Stretching zero-point energy of N-methylurea

Consider the 6 bonds to hydrogen of N-methylurea (SMILES CNC(N)=O), with the dihedral O–C–N–C near 5°, leaving out all other motion: 1 is C–H (1.106 Å, a = 1.97 Å⁻¹); 2 is C–H (1.102 Å, a = 1.96 Å⁻¹); 3 is C–H (1.098 Å, a = 1.91 Å⁻¹); 4 is N–H (1.013 Å, a = 2.15 Å⁻¹); 5 is N–H (1.014 Å, a = 2.14 Å⁻¹); 6 is N–H (1.014 Å, a = 2.11 Å⁻¹). With Δrᵢ a bond's extension and aᵢ its Morse parameter, let xᵢ = aᵢΔrᵢ ∈ ℝ, pᵢ = −i∂/∂xᵢ and yᵢ = 1 − exp(−xᵢ). Wilson's kinetic matrix and B3LYP/def2-SVP force constants, rounded and without couplings under 0.4%, give symmetric matrices g and f. In cm⁻¹, H = p·gp + y·fy, with

p·gp = 70.4p₁² + 69.7p₂² + 66.1p₃² + 82.9p₄² + 82.1p₅² + 79.8p₆² − 3.4(p₁p₂ + p₂p₃) − 3.2p₁p₃ − 4.5p₅p₆,
y·fy = 32900y₁² + 34200y₂² + 37700y₃² + 39800y₄² + 40100y₅² + 41800y₆² + 670y₁y₂ + 370y₁y₃ − 420y₅y₆.

Bound its lowest eigenvalue E. All claims are about this model, not about experiment.

Bounds, including any figure marked "at least", are rounded outwards (lower ones down, upper ones up); within lower bounds, ε and d·η/2 are rounded up, and the bonds' energies down. The percentages below come from the printed numbers.

Uncoupled, each bond would be a Morse oscillator with energy √(gᵢᵢfᵢᵢ) − gᵢᵢ/4, in all 1504.2936 + 1526.5115 + 1562.0725 + 1795.7056 + 1793.9198 + 1806.4235 = 9988.9265. Since |2gᵢⱼpᵢpⱼ| ≤ ε(gᵢᵢpᵢ² + gⱼⱼpⱼ²) for ε = |gᵢⱼ|/√(gᵢᵢgⱼⱼ), and likewise for f, paying for the cross terms leaves the shares (0.951, 0.949, 0.95, 1, 0.972, 0.972) of the gᵢᵢ and (0.984, 0.99, 0.994, 1, 0.994, 0.994) of the fᵢᵢ. So E ≥ 1455.48 + 1479.97 + 1518.3 + 1795.7 + 1763.53 + 1775.82 = 9788.8, and with one quantum in bond 1 the next level is at least 12599.33.

Completing a square with any vector field F(x) gives p·gp ≥ div F − F·g⁻¹F. Take F = N(y − η) for a matrix N with diagonal d, so that div F = Σdᵢ(1 − yᵢ), and put η = f⁻¹d/2. What remains is a quadratic form, and

E ≥ tr N − d·η/2 whenever f − Nᵀg⁻¹N ⪰ 0.

For N = diag(1496.1, 1512.7, 1544.3, 1816.4, 1784.3, 1796.3) that matrix has the pivots 1070, 1120, 3.79, 1.34, 1290, 1.85, and E ≥ 9950.1 − 109.13. The choice N = √(gf) makes the matrix vanish. Its trace is half the sum of the harmonic frequencies 3020.3, 3089.7, 3176.8, 3579.5, 3632.9, 3701.7, which before their rounding is at least 10100.4184. It has d = (1521.50, 1543.59, 1578.32, 1816.43, 1814.33, 1826.26) and η = (0.0228, 0.0223, 0.0208, 0.0228, 0.0227, 0.0220), whose unrounded values give d·η/2 ≤ 112.4080.

From above, take the product of exp(−bᵢ(1 − mᵢ)xᵢ + bᵢyᵢ), with b = (21.62, 22.15, 23.88, 21.91, 22.1, 22.89) and means ⟨y⟩ = m = (0.0228, 0.0223, 0.0208, 0.0228, 0.0227, 0.022). Its energy is 4938.50 (kinetic) + 4938.43 (variances) + 112.31 (m·fm). Ritz's method multiplies it by polynomials in y. Each distance below is to the best opposite bound, 9988.019861 or 9988.019863, relative to the anharmonic correction 112.4080.

method | bound | distance | time
N diagonal | ≥ 9840.97 | 131% | 20 ms
N on bonds that meet (14 entries) | ≥ 9988.0104 | 0.0084% | 30 ms
N full (36 entries) | ≥ 9988.0104 | 0.0084% | 8 ms
degree 0 (1 function) | ≤ 9989.3 | 1.1% | 30 ms
degree 2 (28 functions) | ≤ 9988.039 | 0.017% | 40 ms
degree 4 (210 functions) | ≤ 9988.019893 | 2.8×10⁻⁵% | 60 ms
degree 6 (924 functions) | ≤ 9988.019863 | 1.8×10⁻⁶% | 60 ms

Temple's inequality, with the variance 0.002059 at degree 6 and the next level's bound 12599.33, gives E ≥ 9988.019861. That beats the full N. So 9988.019861 ≤ E ≤ 9988.019863 for N-methylurea, and the uncoupled value is too high by at least 0.90.

Forcing some entries of N to zero, and maximizing its trace again, shows what the 5 kinds of pair with the largest |NᵢⱼNⱼᵢ| are worth; the loss is the fall in the lower bound. Couplings are relative to the geometric mean of the diagonal, and the correlation of the y's is the Ritz state's.

pairs | bonds | in g | in f | correlation | loss
(5,6) | N–H, N–H | −0.028 | −0.005 | −0.011 | 59
(2,3) | C–H, C–H | −0.025 | 0 | −0.012 | 39
(1,3) | C–H, C–H | −0.023 | 0.005 | −0.014 | 28
(1,2) | C–H, C–H | −0.024 | 0.010 | −0.017 | 22
(1,4) | C–H, N–H | 0 | 0 | 0.000 | <0.3

For other masses, recalculate the full N, and the Ritz value at degree 6 with b and m adapted to the new g. A deuteron on bond 1 makes g₁₁ = 37.97 and 9591.479 ≤ E ≤ 9591.490. A deuteron on bond 2 makes g₂₂ = 37.6 and 9585.697 ≤ E ≤ 9585.708. A deuteron on bond 3 makes g₃₃ = 35.61 and 9575.370 ≤ E ≤ 9575.382. A deuteron on bond 4 makes g₄₄ = 44.27 and 9508.6205 ≤ E ≤ 9508.6300. A deuteron on bond 5 makes g₅₅ = 43.83 and 9508.748 ≤ E ≤ 9508.759. A deuteron on bond 6 makes g₆₆ = 42.59 and 9505.079 ≤ E ≤ 9505.091. In this model deuterium therefore prefers bond 6 (N–H), by at least 3.5 cm⁻¹.

Gaps and ratios use the printed bounds unless stated. Intermediate decimals and uncertified values are each rounded from full precision. The final lower bound is from Temple's inequality.